A particle in a polyiamond of 40 triangles

·· ·· ·· ▲A ▼B ▲C ▼D ▲E ▼F ·· ··
·· ▼G ▲H ▼I ▲J ▼K ▲L ▼M ·· ·· ··
·· ▲N ▼O ▲P ▼Q ▲R ▼S ▲T ▼U ▲V ▼W
▲X ▼Y ▲Z ▼a ▲b ▼c ▲d ▼e ▲f ▼g ··
·· ·· ▼h ▲i ▼j ▲k ▼l ·· ▼m ·· ··
·· ·· ·· ▼n ·· ·· ·· ·· ·· ·· ··

These equilateral triangles of side 1 are joined along their common edges. Bound the lowest eigenvalue λ₁ of the continuum −∇² with hard walls. Where is the particle?

Bounds are rounded outwards (lower ones down, upper ones up), and the tabulated levels μ are rounded down. Gaps come from the printed bounds.

The area is 10√3, so Faber–Krahn gives λ₁ ≥ 1.048. Along the three lattice directions, chord lengths ℓ are at most (6, 5, 5) in S; (6, 5, 4) in L, R, b and c; (5, 5, 4) in K, P, Q and a. Each chord costs at least π²/ℓ², |∇ψ|² is 2/3 of the three squared derivatives' sum, and no triangle, listed or not, has a smaller Σ1/ℓ² than the first, so λ₁ ≥ (2π²/3)(1/36 + 1/25 + 1/25) ≥ 0.7091.

Crouzeix–Raviart functions are linear on each triangle and match only at edge midpoints. Their lowest level μ obeys μu = 16u − 4s, where s sums u over the other edges of an edge's two triangles. By Collatz–Wielandt, the largest s/u for any positive u on the 49 inner edges bounds μ from below:

edge | u | s | s/u ≤
AB | 16 | 35 + 24 = 59 | 3.688
AI | 35 | 16 + 48 + 65 = 129 | 3.686
BC | 24 | 16 + 24 + 49 = 89 | 3.709
CD | 24 | 24 + 49 + 14 = 87 | 3.625
CK | 49 | 24 + 24 + 71 + 62 = 181 | 3.694
DE | 14 | 24 + 9 + 17 = 50 | 3.572
EF | 9 | 14 + 17 = 31 | 3.445
EM | 17 | 14 + 9 + 40 = 63 | 3.706
GH | 27 | 48 + 51 = 99 | 3.667
HI | 48 | 35 + 27 + 51 + 65 = 178 | 3.709
HO | 51 | 27 + 48 + 41 + 72 = 188 | 3.687
IJ | 65 | 35 + 48 + 71 + 87 = 241 | 3.708
JK | 71 | 49 + 65 + 87 + 62 = 263 | 3.705
JQ | 87 | 65 + 71 + 91 + 96 = 323 | 3.713
KL | 62 | 49 + 71 + 40 + 69 = 229 | 3.694
LM | 40 | 17 + 62 + 69 = 148 | 3.700
LS | 69 | 62 + 40 + 87 + 67 = 256 | 3.711
NO | 41 | 51 + 27 + 72 = 150 | 3.659
NY | 27 | 41 + 18 + 39 = 98 | 3.630
OP | 72 | 51 + 41 + 91 + 82 = 265 | 3.681
PQ | 91 | 87 + 72 + 82 + 96 = 337 | 3.704
Pa | 82 | 72 + 91 + 63 + 78 = 304 | 3.708
QR | 96 | 87 + 91 + 87 + 91 = 356 | 3.709
RS | 87 | 69 + 96 + 91 + 67 = 323 | 3.713
Rc | 91 | 96 + 87 + 82 + 73 = 338 | 3.715
ST | 67 | 69 + 87 + 37 + 54 = 247 | 3.687
TU | 37 | 67 + 54 + 15 = 136 | 3.676
Te | 54 | 67 + 37 + 56 + 39 = 199 | 3.686
UV | 15 | 37 + 7 + 11 = 55 | 3.667
VW | 7 | 15 + 11 = 26 | 3.715
Vg | 11 | 15 + 7 + 18 = 40 | 3.637
XY | 18 | 27 + 39 = 66 | 3.667
YZ | 39 | 27 + 18 + 63 + 34 = 142 | 3.642
Za | 63 | 82 + 39 + 34 + 78 = 233 | 3.699
Zh | 34 | 39 + 63 + 24 = 126 | 3.706
ab | 78 | 82 + 63 + 82 + 62 = 289 | 3.706
bc | 82 | 91 + 78 + 62 + 73 = 304 | 3.708
bj | 62 | 78 + 82 + 37 + 33 = 230 | 3.710
cd | 73 | 91 + 82 + 56 + 41 = 270 | 3.699
de | 56 | 54 + 73 + 41 + 39 = 207 | 3.697
dl | 41 | 73 + 56 + 20 = 149 | 3.635
ef | 39 | 54 + 56 + 18 + 16 = 144 | 3.693
fg | 18 | 11 + 39 + 16 = 66 | 3.667
fm | 16 | 39 + 18 = 57 | 3.563
hi | 24 | 34 + 37 + 17 = 88 | 3.667
ij | 37 | 62 + 24 + 17 + 33 = 136 | 3.676
in | 17 | 24 + 37 = 61 | 3.589
jk | 33 | 62 + 37 + 20 = 119 | 3.607
kl | 20 | 41 + 33 = 74 | 3.700

So μ ≥ 16 − 4×26/7 = 8/7, from Rc and VW. Liu's bound 1/λ₁ ≤ 1/μ + (0.1893h)² allows for what such functions miss on triangles of side h. With h = 1 it gives λ₁ ≥ 1.097. From above, take a continuous piecewise linear ψ with these values on the lattice with h = 1/2, where dots lie on the wall:

                 ·   ·   ·   ·   ·   ·   ·
               ·   3   5   4   3   1   ·
     ·   ·   ·   6   9   9   6   3   ·
       ·   3   8  12  13  11   5   ·
         ·   8  14  16  15  10   ·   ·   ·   ·   ·
       ·   7  13  17  18  15   9   4   2   1   ·
     ·   5  11  16  18  17  13   8   4   2   ·
   ·   2   6  12  15  15  13   8   4   2   ·
 ·   ·   ·   6  10  11  10   6   ·   1   ·
           ·   4   6   6   4   ·   ·   ·
             ·   2   ·   ·   ·       ·
               ·   ·
                 ·

With Σψ² = 5491 and Σψψ′ = 15003 over neighbouring pairs, λ₁ ≤ 32(16473 − 15003)/(16473 + 15003) ≤ 1.495. On finer meshes, the same two methods give:

h | edges | μ | lower | upper | gap/upper | time
1/2 | 218 | 1.3176 | 1.302 | 1.484 | 12% | 10 ms
1/4 | 916 | 1.3604 | 1.356 | 1.422 | 4.6% | 20 ms
1/8 | 3752 | 1.3771 | 1.376 | 1.401 | 1.8% | 50 ms
1/16 | 15184 | 1.3837 | 1.3834 | 1.3932 | 0.70% | 0.7 s (also bounding λ₂ to λ₅)

Given λ₂ ≥ 3.13 from the last mesh, Lehmann–Goerisch with 2873 quartic functions narrows this to 1.388238 ≤ λ₁ ≤ 1.388277.

From the largest down, the probabilities in the best trial state, and in brackets those of the Crouzeix–Raviart eigenvector at h = 1 (both uncertified), are Q 10.5% (9.6%), R 10.1% (9.6%), P 8.4% (7.5%), c 8.1% (7.6%), a 7.0% (6.2%), b 6.9% (6.2%), J 6.9% (6.4%), S 5.4% (6.4%), K 4.5% (4.3%), O 3.4% (3.4%), d 3.3% (3.7%), L 3.3% (3.9%) and the other 28 together 22.2% (25.2%).